Weighted clusters for the transverse-field Ising antiferromagnet on the bilayer triakis triangular lattice, J = (1, 1, 0.6, 0.8), h = 0.8

Spins 1/2 with Pauli matrices X, Y, Z sit on the infinite bilayer triakis triangular lattice. Its 2D cell has six sites (A1, A2, B1 to B4), and A1(1,0) is A1 shifted by (1,0) cells. Each cell's 21 bonds form four symmetry classes:
class 1, J₁ = 1: A1–A1(1,0), A1–A1(0,1), A1–A1(1,−1), A2–A2(1,0), A2–A2(0,1), A2–A2(1,−1) (in a layer, making separate nets)
class 2, J₂ = 1: A1–B1, A1–B1(0,−1), A1–B1(1,−1), A1–B3, A1–B3(−1,0), A1–B3(0,−1), A2–B2, A2–B2(0,−1), A2–B2(1,−1), A2–B4, A2–B4(−1,0), A2–B4(0,−1) (in a layer, making separate nets)
class 3, J₃ = 0.6: A1–A2 (rungs, making dimers)
class 4, J₄ = 0.8: B1–B2, B3–B4 (rungs, making dimers)
H = Σ J ZᵢZⱼ − h Σ Xᵢ counts each bond once, with h = 0.8. Bound the ground-state energy per site, e.

Bounds are rounded outwards (lower ones down, upper ones up). Unless stated otherwise, gaps and percentages come from the printed numbers.

Let z₁, z₂, z₃, z₄ be the means of ⟨ZZ⟩ over each class and x(A), x(B) those of ⟨X⟩ over each letter's sites. Then e = z₁ + 2z₂ + 0.1 z₃ + (4/15)z₄ − (4/15)x(A) − (8/15)x(B). A site's X term anticommutes with its half of its bonds, of norm 6.3 at an A site and 1.9 at a B site. Their squares add, so e ≥ −(1/3)√(0.8² + 6.3²) − (2/3)√(0.8² + 1.9²) ≥ −3.4913.

Any state bounds e from above. These repeat a unit along the given cell vectors, perhaps with commuting or disjoint gates on top, so that interval arithmetic can evaluate them on the infinite lattice.
optimized unit | repeated by | e ≤
18 unentangled spins | (1,1) (1,−2) | −1.5258
six spins with 21 commuting gates exp(−iθSᶻSᶻ), one a bond, in local axes | (1,0) (0,1) | −1.5354
one 16-site and two 1-site clusters | (1,1) (1,−2) | −1.5327
one 16-site and two 1-site clusters joined by three 4-site gates | (1,1) (1,−2) | −1.5361

For Anderson's cluster bound, spread one cell's total couplings, 6 for z₁, 12 for z₂, 0.6 for z₃, 1.6 for z₄, −1.6 for x(A) and −3.2 for x(B), over the matching terms in a cluster, to make an operator W. Averaged over its symmetry copies, ⟨W⟩ = 6e in the ground state, so e ≥ λ/6 for its lowest eigenvalue λ. The weights can be tuned, and other terms added with weights that cancel over equivalent places, since neither changes that average. These are five of 32 clusters tried with tuned weights, each the best trade-off of bound and simplicity in its size range, except III, picked as a weaker contrast:
I, B1 with its four neighbours and two further sites: B1, A1, B2, A1(0,1), A1(−1,1), A2(0,1), A2(−1,1)
II, a class-4 bond with its six neighbours: B1, B2, A1, A2, A1(0,1), A2(0,1), A1(−1,1), A2(−1,1)
III, a square with four of its 36 neighbours: A1, A2, A2(1,0), A1(1,0), B3, B4, B1(1,−1), B2(1,−1)
IV, a class-1 bond with six of its 20 neighbours and two further sites: A1, A1(1,0), B3, B1(1,−1), A1(0,1), A1(1,−1), A2, A2(1,0), B4, B2(1,−1)
V, a square with eight of its 36 neighbours: A1, A2, A2(1,0), A1(1,0), B3, B4, B1(1,−1), B2(1,−1), A1(0,1), A2(0,1), A1(1,−1), A2(1,−1)

The table has certified lower bounds on e, with the number of free weights in brackets. The gap is from a row's best bound to the best trial state's energy, relative to that energy's magnitude, 1.5361.
cluster | sites | bonds by class | equal weights | tuned weights | added pair terms | added three-site terms | gap | seconds
I | 7 | 4+5+2+1 | −1.6943 | −1.5842 (7) | −1.5783 (24) | −1.5773 (113) | 2.7% | 0.9
II | 8 | 6+6+3+1 | −1.5773 | none free | none free | none free | 2.7% | 0.1
III | 8 | 2+8+2+2 | −1.7324 | none free | none free | none free | 13% | 0.2
IV | 10 | 6+10+2+2 | −2.0099 | −1.5706 (7) | −1.5649 (27) | −1.5635 (140) | 1.8% | 44
V | 12 | 10+12+4+2 | −1.7884 | −1.5652 (4) | −1.5604 (16) | not run | 1.6% | 3
On V, tuned weights close 88% of the gap from −1.7884 and added pair terms 1.9%. The 7 sites of I beat the 8 of III by 0.1551.

Number the sites of V from 1 to 12. Each row's terms share its weight evenly.
for | terms | equal weight | mean in a ground state of that W | tuned weight
z₁ | 1–4, 2–3 | 1.2 | 0.991 | 2.05
z₁ | 1–9, 1–11, 2–10, 2–12, 3–10, 3–12, 4–9, 4–11 | 4.8 | −0.873 | 3.95
z₂ | 1–5, 1–7, 2–6, 2–8, 3–6, 3–8, 4–5, 4–7 | 8 | −0.902 | 8.16
z₂ | 5–9, 6–10, 7–11, 8–12 | 4 | 0.785 | 3.84
z₃ | 1–2, 3–4 | 0.3 | −0.991 | 0.53
z₃ | 9–10, 11–12 | 0.3 | −0.783 | 0.07
z₄ | 5–6, 7–8 | 1.6 | −0.833 | 1.6
x(A) | 1, 2, 3, 4 | −0.8 | 0.091 | −1.29
x(A) | 9, 10, 11, 12 | −0.8 | 0.475 | −0.31
x(B) | 5, 6, 7, 8 | −3.2 | 0.416 | −3.2
Equal weights let z₂ be −0.902 on 1–5 but 0.785 on the equivalent 5–9. Tuning gives these two terms the weights 1.0 and 0.96, and both means become −0.577 in a mixture of the tuned W's lowest states. With these rounded weights, interval Cholesky factorization proves W ≥ −9.3912, so e ≥ −1.5652.

That optimum still tells apart operators that the lattice makes equivalent. Added terms equalize the sets (a), (b) and (c) in turn, each the best of up to four tried, using three of the twelve further free weights.
set | added terms | mean just before its turn | weight
(a) | Y₁Y₄, Y₂Y₃ | 0.221 | 0.4
(a) | Y₁Y₉, Y₁Y₁₁, Y₂Y₁₀, Y₂Y₁₂, Y₄Y₉, Y₃Y₁₀, Y₄Y₁₁, Y₃Y₁₂ | 0.150 | −0.4
(b) | Y₁Y₃, Y₂Y₄ | −0.068 | −0.31
(b) | Y₁Y₁₀, Y₁Y₁₂, Y₄Y₁₀, Y₄Y₁₂, Y₂Y₉, Y₃Y₉, Y₂Y₁₁, Y₃Y₁₁ | −0.001 | 0.31
(c) | X₁X₄, X₂X₃ | 0.364 | 0.2
(c) | X₁X₉, X₁X₁₁, X₂X₁₀, X₂X₁₂, X₄X₉, X₃X₁₀, X₄X₁₁, X₃X₁₂ | 0.325 | −0.2
The ten earlier weights are now 2.32, 3.68, 8.45, 3.55, 0.44, 0.16, 1.6, −1.46, −0.14, −3.2. With this rounding, W ≥ −9.3708, so e ≥ −1.5618, a gain of 0.0034. With unrounded weights, the three steps bring 39.5%, 42.1% and 18.4% of the gain. The table's −1.5604 comes from a separate certificate, with all 16 free weights tuned to seven decimals.

The best lower bound is the table's entry for V with added pair terms, whose certificate isn't printed. So −1.5604 ≤ e ≤ −1.5361, which is 0.0103 to 0.0346 below the unentangled state's −1.5258.
uncertified mean | optimum of cluster V | best trial state | difference × coefficient in e
z₁ | 0.2655 | 0.0825 | −0.1830
z₂ | −0.5959 | −0.5048 | 0.1822
z₃ | −0.6664 | −0.7778 | −0.0111
z₄ | −0.8740 | −0.8758 | −0.0005
x(A) | 0.5726 | 0.4194 | 0.0409
x(B) | 0.3407 | 0.3483 | −0.0041
The last column adds up to 0.0244, which differs from cluster V's gap of 0.0243 owing to rounding.

Retuning cluster IV, without added terms, at other values of h gives these bounds, beside some of its uncertified means:
h | e ≥ | x(A) | x(B)
0.2 | −1.3849 | 0.34 | 0.08
0.4 | −1.4292 | 0.48 | 0.16
0.6 | −1.4914 | 0.54 | 0.26
1 | −1.6687 | 0.65 | 0.48
1.2 | −1.7868 | 0.71 | 0.60
1.6 | −2.0739 | 0.80 | 0.77
Used as a trial state at another h, the original ground state has energy e + (−(1/3)x(A) − (2/3)x(B))(h − 0.8), which can't be below that row's bound. Since e ≤ −1.5361, h = 1.2 gives (1/3)x(A) + (2/3)x(B) ≤ (−1.7868 + 1.5361)/(−0.4) ≤ 0.627 and h = 0.4 gives (1/3)x(A) + (2/3)x(B) ≥ (−1.4292 + 1.5361)/0.4 ≥ 0.267.